Stretching zero-point energy of iodostannane

Consider the 4 bonds of iodostannane (SMILES [SnH3][I]), leaving out all other motion: 1 is Sn–I (2.731 Å, a = 1.24 Å⁻¹); 2, 3 and 4 are Sn–H (1.715 Å, a = 1.33 Å⁻¹). With Δrᵢ a bond's extension and aᵢ its Morse parameter, let xᵢ = aᵢΔrᵢ ∈ ℝ, pᵢ = −i∂/∂xᵢ and yᵢ = 1 − exp(−xᵢ). Wilson's kinetic matrix and B3LYP/def2-SVP force constants, rounded and without couplings under 0.4%, give symmetric matrices g and f. In cm⁻¹, H = p·gp + y·fy, with

p·gp = 0.42p₁² + 29.8(p₂² + p₃² + p₄²) − 0.14(p₁p₂ + p₁p₃ + p₁p₄),
y·fy = 24100y₁² + 30900(y₂² + y₃² + y₄²) + 490(y₁y₂ + y₁y₃ + y₁y₄).

Bound its lowest eigenvalue E. All claims are about this model, not about experiment.

Bounds, including any figure marked "at least", are rounded outwards (lower ones down, upper ones up); within lower bounds, ε and d·η/2 are rounded up, and the bonds' energies down, while the full N is shrunk slightly. The percentages below come from the printed numbers.

Uncoupled, each bond would be a Morse oscillator with energy √(gᵢᵢfᵢᵢ) − gᵢᵢ/4, in all 100.50315 + 3·952.14366 = 2956.93413. Since |2gᵢⱼpᵢpⱼ| ≤ ε(gᵢᵢpᵢ² + gⱼⱼpⱼ²) for ε = |gᵢⱼ|/√(gᵢᵢgⱼⱼ), and likewise for f, paying for the cross terms leaves the shares (0.94, 0.98, 0.98, 0.98) of the gᵢᵢ and (0.973, 0.991, 0.991, 0.991) of the fᵢᵢ. So E ≥ 96.11 + 3·938.36 = 2911.19, and with one quantum in bond 1 the next level is at least 3102.84.

Completing a square with any vector field F(x) gives p·gp ≥ div F − F·g⁻¹F. Take F = N(y − η) for a matrix N with diagonal d, so that div F = Σdᵢ(1 − yᵢ), and put η = f⁻¹d/2. What remains is a quadratic form, and

E ≥ tr N − d·η/2 whenever f − Nᵀg⁻¹N ⪰ 0.

For N = diag(95.5, 957.6, 957.6, 957.6) that matrix has the pivots 2360, 86.0, 65.2, 4.09, and E ≥ 2968.3 − 22.32. The choice N = √(gf) makes the matrix vanish. Its trace is half the sum of the harmonic frequencies 201.1, 1919.1, 1919.2, 1919.2, which before their rounding is at least 2979.27611. It has d = (100.51, 959.59, 959.59, 959.59) and η = (0.00161, 0.0155, 0.0155, 0.0155), whose unrounded values give d·η/2 ≤ 22.41245. A rounded version that passes the test exactly is N = [100.5, −1.94, −1.94, −1.94; 5.3, 959.56, 0, 0; 5.3, 0, 959.56, 0; 5.3, 0, 0, 959.56], which gives 2956.768.

From above, take the product of exp(−bᵢ(1 − mᵢ)xᵢ + bᵢyᵢ), with b = (239.5, 32.2, 32.2, 32.2) and means ⟨y⟩ = m = (0.00161, 0.0155, 0.0155, 0.0155). Its energy is 1467.244 (kinetic) + 1467.362 (variances) + 22.370 (m·fm). Ritz's method multiplies it by polynomials in y. Each distance below is to the best opposite bound, 2956.863770 or 2956.863771, relative to the anharmonic correction 22.41245.

method | bound | distance | time
N diagonal | ≥ 2945.98 | 49% | 20 ms
N full (16 entries) | ≥ 2956.86366 | 0.00050% | 4 ms
degree 0 (1 function) | ≤ 2956.98 | 0.52% | 20 ms
degree 2 (15 functions) | ≤ 2956.8653 | 0.0068% | 20 ms
degree 4 (70 functions) | ≤ 2956.863773 | 1.3×10⁻⁵% | 30 ms
degree 6 (210 functions) | ≤ 2956.863771 | 4.5×10⁻⁶% | 50 ms

Temple's inequality, with the variance 9.232×10⁻⁵ at degree 6 and the next level's bound 3102.84, gives E ≥ 2956.863770. That beats the full N. So 2956.863770 ≤ E ≤ 2956.863771 for iodostannane, and the uncoupled value is too high by at least 0.070.

Forcing some entries of N to zero, and maximizing its trace again, shows what the 2 kinds of pair with the largest |NᵢⱼNⱼᵢ| are worth; the loss is the fall in the lower bound. Couplings are relative to the geometric mean of the diagonal, and the correlation of the y's is the Ritz state's.

pairs | bonds | in g | in f | correlation | loss
(1,2) (1,3) (1,4) | Sn–I, Sn–H | −0.020 | 0.009 | −0.008 | 6.0
(2,3) (2,4) (3,4) | Sn–H, Sn–H | 0 | 0 | 2×10⁻⁵ | <0.3

For other masses, recalculate the full N, and the Ritz value at degree 6 with b and m adapted to the new g. A deuteron on bond 2 makes g₂₂ = 15.02 and 2682.2016 ≤ E ≤ 2682.2018.

Gaps and ratios use the printed bounds unless stated. Intermediate decimals and uncertified values are each rounded from full precision. The final lower bound is from Temple's inequality. The rounded N that is printed proves less.